Is Seidl's plan optimal for four electrons with a softened Coulomb repulsion?

On a continuous line, the unit cells from x = 0 to 7 have constant densities ρ = A 0.5, B 0.8, C 0.9, D 0.8, E 0.5, F 0.3, G 0.2. Pairs at distance d repel with w = 1/√(d² + 2.25). V is the least mean repulsion of any plan, a joint distribution of the 4 positions with density ρ.

Bounds on V are rounded outwards (lower ones down, upper ones up), and percentages come from the printed numbers. Numbers after “at least” are rounded down, and those after “within” up, as is the constant κ.

With ∫xρ = 11.7 and ∫x²ρ ≈ 45.33, the mean d² of a pair is at most (2/3)(45.33 − 136.89/4) ≈ 7.41, which would need a fixed centre of mass. As w is falling and convex in d², V ≥ 1.930.

The running totals of ρ are 0.5, 1.3, 2.2, 3, 3.5, 3.8, 4. Seidl's plan puts particles where they reach t, t + 1, t + 2 and t + 3, for t uniform in (0, 1), moving linearly through
t | positions | repulsion, at the unrounded positions
0 | 0, 1.63, 2.78, 4 | 2.404
0.2 | 0.4, 1.88, 3, 4.4 | 2.404
0.3 | 0.6, 2, 3.13, 4.6 | 2.404
0.5 | 1, 2.22, 3.38, 5 | 2.404
0.8 | 1.38, 2.56, 3.75, 6 | 2.243
1 | 1.63, 2.78, 4, 7 | 2.102
Integrating over t gives V ≤ 2.33156. The plan would be optimal if w were convex in d, but w is concave below d ≈ 1.06. The tangent at d = 1.91 stays under w down to 0, and using it on that stretch makes w convex and gives V ≥ 2.30156. The two differ because neighbours come within 1.13.

A plan on cell centres becomes a continuous one, with the same distances, when all particles slide together across their cells. This one gives V ≤ 2.375:
probability | cells | d | repulsion, rounded
0.2 | ACCE | 2, 2, 4, 0, 2, 2 | 0.4000 + 0.4000 + 0.2341 + 0.6667 + 0.4000 + 0.4000 = 2.5008
0.3 | ACDF | 2, 3, 5, 1, 3, 2 | 0.4000 + 0.2981 + 0.1916 + 0.5547 + 0.2981 + 0.4000 = 2.1425
0.3 | BBDE | 0, 2, 3, 2, 3, 1 | 0.6667 + 0.4000 + 0.2981 + 0.4000 + 0.2981 + 0.5547 = 2.6176
0.2 | BCDG | 1, 2, 5, 1, 4, 3 | 0.5547 + 0.4000 + 0.1916 + 0.5547 + 0.2341 + 0.2981 = 2.2332

For a lower bound, take any plan and round each coordinate up or down at random, independently and without bias, to a mesh of spacing h. That adds a variance of h²/6 on average, so if w″ ≤ κ the repulsion rises by at most κh²/6 for each pair, or κh² in all. Here w″ peaks at d² = 3.375, and κ = 0.06 suffices. Whatever the plan, each cell's weight goes equally to its ends, giving node occupations m. So for any potential u on the nodes, the rounded plan costs at least the mesh bound, Σmu + min(repulsion − Σu), minimized over all their configurations. For h = 1, with an optimal u rounded:
x = 0, 1, 2, 3, 4, 5, 6, 7: m = 0.25, 0.65, 0.85, 0.85, 0.65, 0.4, 0.25, 0.1; u = 0.236, 0.535, 0.792, 0.847, 0.726, 0.429, 0.187, 0
Rounded down, Σmu is 2.4901 and the minimum is −0.1622, with particles at 2, 2, 4 and 6.

Finer meshes, with upper bounds from sliding plans across cells of side h (the best of which stands for V in gap/V), give
h | nodes | mesh bound | κh², rounded up | V ≥ | V ≤ | gap/V | time
1 | 8 | 2.327 | 0.060 | 2.267 | 2.375 | 4.6% | 0.02 s
1/2 | 15 | 2.3302 | 0.0150 | 2.3152 | 2.3442 | 1.2% | 0.02 s
1/4 | 29 | 2.3311 | 0.0038 | 2.3273 | 2.3342 | 0.30% | 0.07 s
1/8 | 57 | 2.33143 | 0.00094 | 2.33049 | 2.33208 | 0.068% | 0.5 s
1/16 | 113 | 2.33136 | 0.00024 | 2.33112 | 2.33164 | 0.022% | 5 s

The best of these bounds are 2.33112 ≤ V ≤ 2.33156, so Seidl's plan is within 0.019%, but not proved optimal. Changing the range in w = 1/√(d² + s), and taking the better of the mesh h = 1/8 and the bounds from Seidl's plan:
s | V ≥ | V ≤ | Seidl's plan | which is
0.25 | 3.0375 | 3.0376 | 3.0376 | optimal, as the tangent at d = 0.64 leaves w unchanged at all its distances
1 | 2.6847 | 2.6867 | 2.6867 | within 0.075%, but not proved optimal
6.25 | 1.7772 | 1.7779 | 1.7857 | too high by at least 0.43%
20.25 | 1.1682 | 1.1685 | 1.1748 | too high by at least 0.53%